Where are the electrons of Lr¹⁰⁺?

The lawrencium ion Lr¹⁰⁺ has 93 electrons and a fixed nucleus, with H = Σᵢ(−½∇ᵢ² − 103/rᵢ) + W (continuum, nonrelativistic, atomic units), where W sums 1/rᵢⱼ over 4278 pairs. Let n count the electrons within R of the nucleus. Bound ⟨n⟩ in an exact ground state, of energy E, for R = 0.019, 0.065, 0.17, 0.44 and 1.5 bohr.

Bounds are rounded outwards (lower ones down, upper ones up). The gap and percentages come from the printed numbers.

The Hartree–Fock determinant [Xe] 4f¹⁴ 5d¹⁰ 5f¹³ 6s² ²F° gives E ≤ −33530. So for any number t, a lower bound L on H + tn gives, in the ground state, t⟨n⟩ ≥ L − E ≥ L + 33530. Smearing the 93 electrons to Gaussians of width s lowers their repulsion, and their difference from a screening charge (charges q shaped like exp(−r²/a²)) has a positive Coulomb energy. Dropping that square gives Onsager's inequality W ≥ Σᵢu(rᵢ) − D, with u(r) = maxₛ[Σq erf(r/√(a² + s²))/r − 1/(√(2π)s)] and D = ΣΣqq′/√(π(a² + a′²)). That leaves independent electrons, whose lowest levels we add up. At t = 0, (q, a) = (3.4, 0.019), (13.3, 0.069), (35.1, 0.2), (40.7, 0.61) gives D ≤ 12441.24 (the unrounded sum of self-energies near 243, 1023, 2458, 1083 and cross terms near 713, 670, 256, 2490, 995, 2511). At a few radii, with one term for each Gaussian and the smeared electron's self-energy last, adding the terms as rounded:

r | best s | u(r) | screened charge 103 − ru
0.01 | 0.010 | 167 + 214 + 198 + 75 − 40 = 614 | 96.9
0.03 | 0.016 | 103 + 200 + 196 + 75 − 25 = 549 | 86.5
0.1 | 0.034 | 34.0 + 124.2 + 180.5 + 74.5 − 11.7 = 401.5 | 62.9
0.3 | 0.082 | 11.3 + 44.3 + 111.2 + 69.1 − 4.9 = 231.0 | 33.7
1 | 0.29 | 3.40 + 13.30 + 35.10 + 39.22 − 1.38 = 89.64 | 13.4
3 | 1.2 | 1.13 + 4.43 + 11.69 + 13.54 − 0.33 = 30.46 | 11.6

Lower bounds on the filled levels of −½∇² − 103/r + u are 1s² −4706.49, 2s² −845.99, 2p⁶ −823.92, 3s² −227.49, 3p⁶ −215.92, 3d¹⁰ −193.77, 4s² −66.16, 4p⁶ −60.49, 4d¹⁰ −49.70, 4f¹⁴ −34.47, 5s² −19.60, 5p⁶ −17.18, 5d¹⁰ −12.79, 6s² −7.38, 5f¹³ −7.31, so E ≥ −21591.49 − 12441.24 ≥ −34033. That gap, 503 or 1.5% of the upper bound's size, gets divided by t, so t can't be small, while a large t distorts the atom.

The term tn is a barrier of radius R for t > 0, which bounds the count from below, and a well for t < 0, which bounds it from above. The screening is refitted each time. The table has the best t tried from a round series, and, if that gives information, a smaller and a larger one.

R | t | L | count
0.019 | 1000 | −32158 | ≥ 1.3
0.019 | 2000 | −30458 | ≥ 1.5
0.019 | 5000 | −26636 | ≥ 1.3
0.019 | −1000 | −36094 | ≤ 2.6
0.019 | −2000 | −38365 | ≤ 2.5
0.019 | −5000 | −47055 | ≤ 2.8
0.065 | 200 | −32113 | ≥ 7.0
0.065 | 500 | −29562 | ≥ 7.9
0.065 | 1000 | −26408 | ≥ 7.1
0.065 | −200 | −36142 | ≤ 13.1
0.065 | −500 | −39723 | ≤ 12.4
0.065 | −1000 | −46966 | ≤ 13.5
0.17 | 70 | −32098 | ≥ 20.4
0.17 | 150 | −30082 | ≥ 22.9
0.17 | 300 | −27111 | ≥ 21.3
0.17 | −70 | −36155 | ≤ 37.5
0.17 | −150 | −38869 | ≤ 35.6
0.17 | −300 | −44756 | ≤ 37.5
0.44 | 30 | −32276 | ≥ 41.8
0.44 | 70 | −30237 | ≥ 47.0
0.44 | 150 | −27454 | ≥ 40.5
0.44 | −20 | −35263 | ≤ 86.7
0.44 | −50 | −37241 | ≤ 74.3
0.44 | −100 | −41208 | ≤ 76.8
1.5 | 20 | −32380 | ≥ 57.5
1.5 | 50 | −30419 | ≥ 62.2
1.5 | 100 | −27659 | ≥ 58.7
1.5 | −700 | −99125 | ≤ 93.8 (no information)

For the barrier of height 2000 and radius 0.019, (q, a) = (3, 0.021), (13.4, 0.07), (34.8, 0.2), (41.3, 0.6) gives D ≤ 12264.67 and, per electron, the lower bounds 1s² −3361.52, 2p⁶ −768.01, 2s² −737.40, 3s² −203.69, 3p⁶ −201.72, 3d¹⁰ −196.08, 4s² −59.32, 4p⁶ −56.25, 4d¹⁰ −50.03, 4f¹⁴ −34.79, 5s² −17.50, 5p⁶ −15.86, 5d¹⁰ −12.70, 5f¹⁴ −7.22, 6s −6.88, so H + tn ≥ −18193.02 − 12264.67 ≥ −30458. Hence ⟨n⟩ ≥ (−30458 + 33530)/2000 ≥ 1.5.

For the well of depth 2000 and radius 0.019, (q, a) = (4, 0.018), (13.3, 0.069), (34.8, 0.2), (40.5, 0.61) gives D ≤ 12725.27 and, per electron, the lower bounds 1s² −6249.18, 2p⁶ −931.28, 2s² −920.00, 3s² −242.55, 3p⁶ −240.75, 3d¹⁰ −190.25, 4s² −70.07, 4p⁶ −67.10, 4d¹⁰ −48.57, 4f¹⁴ −33.37, 5s² −20.62, 5p⁶ −18.90, 5d¹⁰ −12.43, 6s² −7.56, 5f¹³ −7.04, so H + tn ≥ −25639.34 − 12725.27 ≥ −38365. Hence ⟨n⟩ ≤ (−38365 + 33530)/(−2000) ≤ 2.5.

Taking the best rows, and that the count lies between 0 and 93:

R | subshells with ⟨r⟩ < R | determinant's count | certified count | enclosed charge 103 − ⟨n⟩
0.019 | 1s | 2.0 | 1.5 to 2.5 | 100.5 to 101.5
0.065 | 1s 2s 2p | 10.0 | 7.9 to 12.4 | 90.6 to 95.1
0.17 | 1s 2s 2p 3s 3p 3d | 28.5 | 22.9 to 35.6 | 67.4 to 80.1
0.44 | 1s 2s 2p 3s 3p 3d 4s 4p 4d 4f | 59.7 | 47.0 to 74.3 | 28.7 to 56.0
1.5 | 1s 2s 2p 3s 3p 3d 4s 4p 4d 4f 5s 5p 5d 5f 6s | 91.8 | 62.2 to 93.0 | 10.0 to 40.8

The intervals span 50%, 45%, 45%, 46% and 34% of the determinant's counts. On average at most 30.8 electrons lie beyond 1.5 bohr.